Bottom of the lowest band, from local energies, in a rectangular lattice with plane group p2mm

A particle in the infinite continuum has H = −∇² + V, where

V = −0.2 C₁ + 0.2 C₂ − 0.2 C₃
C₁ = cos x
C₂ = cos x cos y
C₃ = cos 2x

The coordinates are the phases bᵢ·r of the cell's reciprocal basis, so ∇² = ∂x² + 2∂y², with energies in units of ħ²b₁²/2m. Reciprocal vectors G = (h, j) have integer entries, and |G|² = h² + 2j². Bound the least energy E₀, which is measured from V's mean.

Bounds are rounded outwards (lower ones down, upper ones up). Percentages come from the printed numbers.

Term by term, V ≥ v = −(0.2×1 + 0.2×1 + 0.2×1) = −0.6. To improve on E₀ ≥ −0.6, write H = (∇ + ∇S)†·(∇ + ∇S) + ε, with S real and periodic. Here ε = V + ∇²S − |∇S|² is the local energy of exp(−S). The first term is nonnegative and annihilates exp(−S), so min ε ≤ E₀ ≤ max ε (Barta).

Build S from C₁, C₂ and C₃. Each symmetrized wave C below has −∇²C = tC, so its coefficient in ∇Cᵢ·∇Cⱼ is that in CᵢCⱼ times (tᵢ + tⱼ − t)/2.

wave | t | size at most
C₁ | 1 | 1
C₂ | 3 | 1
C₃ | 4 | 1
C₄ = cos y | 2 | 1
C₅ = cos 2x cos y | 6 | 1
C₆ = cos 2y | 8 | 1
C₇ = cos 3x | 9 | 1
C₈ = cos 3x cos y | 11 | 1
C₉ = cos 2x cos 2y | 12 | 1
C₁₀ = cos 4x | 16 | 1

C₁² = 1/2 + (1/2) C₃, so |∇C₁|² = 1/2 − (1/2) C₃
C₁C₂ = (1/2) C₄ + (1/2) C₅, so ∇C₁·∇C₂ = (1/2) C₄ − (1/2) C₅
C₁C₃ = (1/2) C₁ + (1/2) C₇, so ∇C₁·∇C₃ = C₁ − C₇
C₂² = 1/4 + (1/4) C₃ + (1/4) C₆ + (1/4) C₉, so |∇C₂|² = 3/4 + (1/4) C₃ − (1/4) C₆ − (3/4) C₉
C₂C₃ = (1/2) C₂ + (1/2) C₈, so ∇C₂·∇C₃ = C₂ − C₈
C₃² = 1/2 + (1/2) C₁₀, so |∇C₃|² = 2 − 2 C₁₀

For S = s₁C₁ + s₂C₂ + s₃C₃, ε has mean −0.5 s₁² − 0.75 s₂² − 2 s₃², and its terms include C₁ times −0.2 − s₁ − 2 s₁s₃, C₂ times 0.2 − 3 s₂ − 2 s₂s₃ and C₃ times −0.2 − 4 s₃ + 0.5 s₁² − 0.25 s₂².

The coefficients −0.2, 1/15 and −0.05 would make ∇²S cancel V. Tuned for a term-by-term estimate, S = −0.22 C₁ + 0.069 C₂ − 0.044 C₃ gives
ε = −0.03164275 + 0.00064 C₁ − 0.000928 C₂ − 0.00099025 C₃ + 0.01518 C₄ − 0.01518 C₅ + 0.00119025 C₆ + 0.01936 C₇ − 0.006072 C₈ + 0.00357075 C₉ + 0.003872 C₁₀.
The waves add up to at most 0.06699 in size, so E₀ ≥ −0.0987.

Tuned for the true minimum, S = −0.2 C₁ + 0.073 C₂ − 0.039 C₃ gives
ε = −0.02703875 − 0.0156 C₁ − 0.013306 C₂ − 0.02533225 C₃ + 0.0146 C₄ − 0.0146 C₅ + 0.00133225 C₆ + 0.0156 C₇ − 0.005694 C₈ + 0.00399675 C₉ + 0.003042 C₁₀.
At (0, 0), ε ≈ −0.0630, and subdivision proves −0.0632 ≤ ε ≤ 0.037 everywhere.

Since min ε is concave in S, it can be maximized numerically, and then proved by subdivision. The listed waves join S in order of their terms' sizes in the last ε above. The shortfall is measured from the upper end of −0.03147752 ≤ E₀ ≤ −0.03147751, which Ritz's method and a Schur complement give in 499 fully symmetric functions (the ground state is positive, so it has that symmetry).

waves in S | rounded coefficients of C₁, C₂, C₃ | E₀ ≥ | relative shortfall | time
C₁, C₂ and C₃ | −0.20, 0.073, −0.039 | −0.0627 | 99% | 26 ms
+ C₄, C₇ | −0.22, 0.067, −0.042 | −0.0459 | 46% | 36 ms
+ C₅, C₈, C₉ | −0.22, 0.068, −0.043 | −0.0349 | 11% | 72 ms
+ C₆, C₁₀ | −0.22, 0.069, −0.044 | −0.0331 | 5.2% | 78 ms
+ 10 more from the previous row's ε | −0.22, 0.068, −0.044 | −0.031518 | 0.13% | 0.1 s
+ 20 more from the previous row's ε | −0.22, 0.068, −0.044 | −0.03147765 | 0.00044% | 0.3 s

Add one wave to C₁, C₂ and C₃ and optimize again, for six of the seven others. C₄ with a rounded coefficient of 0.0092 gives E₀ ≥ −0.0544 (removing 27% of the shortfall), C₅ with −0.0020 gives −0.0615 (3.8%), C₇ with 0.0027 gives −0.0490 (44%) and C₈ with −0.0017 gives −0.0527 (32%). C₉ and C₁₀ each remove little or nothing.

Second-order perturbation theory gives −0.2²×(1/2)/1 − 0.2²×(1/4)/3 − 0.2²×(1/2)/4 ≈ −0.02833, which is provably too high, by about 10% of |E₀|.